Lowest level of a quantum-well structure with 250 meV barriers

In this cross-section the outer rectangles reach to infinity. The inner columns are 6 and 6 nm wide, and the inner rows, from the top, 5 and 8 nm high.

  1    2    3    4
  5   [6]   7    8
  9  [10] [11]  12
 13   14  [15]  16

Brackets mark the well material, with V = 0 and effective mass m = 0.067. Elsewhere V = 250 meV and m = 0.092. Bound the lowest level E of −∇·c∇ + V in the plane, where c = (38.1/m) meV·nm², and its binding energy below the continuum of the quantum wells. Then bound the probabilities of some well-occupied rectangles.

Bounds, including those on the binding energy and probabilities, are rounded outwards (lower ones down, upper ones up). Gaps, binding energies and the probabilities' ranges come from the printed bounds.

In meV and nm, c = 568.7 in the well and 414.1 outside. Motion along any one column or row costs at least that line's one-dimensional lowest level ε.

line | well widths | ε ≥
column 1, 5, 9, 13 | no well | 250
column 2, 6, 10, 14 | 13 nm | 20.4
column 3, 7, 11, 15 | unbounded | 0
column 4, 8, 12, 16 | no well | 250
row 1, 2, 3, 4 | no well | 250
row 5, 6, 7, 8 | 6 nm | 61
row 9, 10, 11, 12 | 12 nm | 23.2
row 13, 14, 15, 16 | 6 nm | 61

The outermost lines put the continuum's edge between 61.067 and 61.068. With ε as the potential along the other axis, and the smaller c throughout, the adiabatic bound is E ≥ 27.9 by columns and 41.3 by rows. Hard walls around a 12×8 nm rectangle give E ≤ 568.7×13π²/576 ≤ 126.7, too high to show binding.

Hersch's method gives each shared border its own number p, and adds p∫ψ² over that border to the energy on one side and −p∫ψ² on the other, which changes nothing in total. Each rectangle then separates into intervals with these Robin coefficients at their ends (c∂ψ/∂n + pψ = 0), and E is at least the lowest rectangle's level. The table gives each interval's two coefficients and its ground state, with rounded constants and coordinates measured within the rectangle, and adds up the exact levels, each rounded down.

rectangle | x ends: ground state | y ends: ground state | level ≥
1 | (open, −195): exp(0.471x) | (−210, open): exp(−0.507y) | 250 − 91.9 − 106.5 = 51.6
2 | (195, 240): sin(0.334(6−x) + 0.52) | (−320, open): exp(−0.773y) | 250 + 46.1 − 247.3 = 48.8
3 | (−240, 120): cosh(0.580(6−x) + 0.55) | (−160, open): exp(−0.386y) | 250 − 139.3 − 61.9 = 48.8
4 | (−120, open): exp(−0.290x) | (−260, open): exp(−0.628y) | 250 − 34.8 − 163.3 = 51.9
5 | (open, −295): exp(0.712x) | (−40, 210): sin(0.139(5−y) + 0.27) | 250 − 210.2 + 8.0 = 47.8
6 | (295, 165): sin(0.302x + 0.53) | (−90, 320): sinh(0.0700(5−y) + 0.12) | 51.7 − 2.8 = 48.9
7 | (−165, 135): cosh(0.399(6−x) + 1.1) | (−235, 160): cosh(0.568(5−y) + 0.83) | 250 − 66.0 − 133.7 = 50.3
8 | (−135, open): exp(−0.326x) | (−255, 260): sinh(0.616(5−y) + 2.3) | 250 − 44.1 − 157.1 = 48.8
9 | (open, −300): exp(0.724x) | (265, 40): sin(0.210y + 0.32) | 250 − 217.4 + 18.3 = 50.9
10 | (300, 0): cos(0.201(6−x)) | (195, 90): sin(0.209y + 0.55) | 22.9 + 24.8 = 47.7
11 | (0, 300): cos(0.201x) | (70, 235): sin(0.206(8−y) + 0.46) | 22.9 + 24.1 = 47.0
12 | (−300, open): exp(−0.724x) | (35, 255): sin(0.205(8−y) + 0.32) | 250 − 217.4 + 17.4 = 50.0
13 | (open, −115): exp(0.278x) | (open, −265): exp(0.640y) | 250 − 32.0 − 169.6 = 48.4
14 | (115, −210): cosh(0.508x + 0.61) | (open, −195): exp(0.471y) | 250 − 106.8 − 91.9 = 51.3
15 | (210, 285): sin(0.313(6−x) + 0.56) | (open, −70): exp(0.123y) | 55.7 − 8.7 = 47.0
16 | (−285, open): exp(−0.688x) | (open, −35): exp(0.0845y) | 250 − 196.2 − 3.0 = 50.8

Hence E ≥ 47.0, set by rectangles 11 and 15. Subdividing tightens this. Each row below uses the optimal p on its grid for the lower bound, and Rayleigh–Ritz with piecewise biquadratic functions for the upper one. Those end in exponential tails.

parts per inner side | per open side | numbers p | lower | upper | gap/binding | time
1 | 1 | 24 | 47.70 | 52.45 | 42% | 6 ms
2 | 2 | 112 | 49.18 | 50.13 | 8.5% | 20 ms
4 | 4 | 480 | 49.67 | 49.90 | 2.1% | 50 ms
8 | 8 | 1984 | 49.824 | 49.882 | 0.52% | 0.2 s
16 | 17 | 8580 | 49.865 | 49.881 | 0.14% | 1.4 s

It binds by 11.186 to 11.203 meV (the table divides by the first), where the adiabatic bound allows 19.8 and the certificate 14.1.

Add a potential ±v where the ground state has probability P. As a trial state it gives E(±v) ≤ E ± vP, so with E ≤ 49.881, Hersch's lower bounds on E(+v) and E(−v) confine P.

place | v | E(+v) ≥ | E(−v) ≥ | proved range of P | best trial state
11 | 2 | 50.565 | 49.064 | 34.2% to 40.9% | 37.5%
10 | 2 | 50.514 | 49.111 | 31.6% to 38.5% | 35.1%
15 | 2 | 50.109 | 49.511 | 11.4% to 18.5% | 14.9%
6 | 5 | 50.131 | 49.483 | 5.0% to 8.0% | 6.4%
the barrier | 5 | 50.123 | 49.518 | 4.8% to 7.3% | 6.1%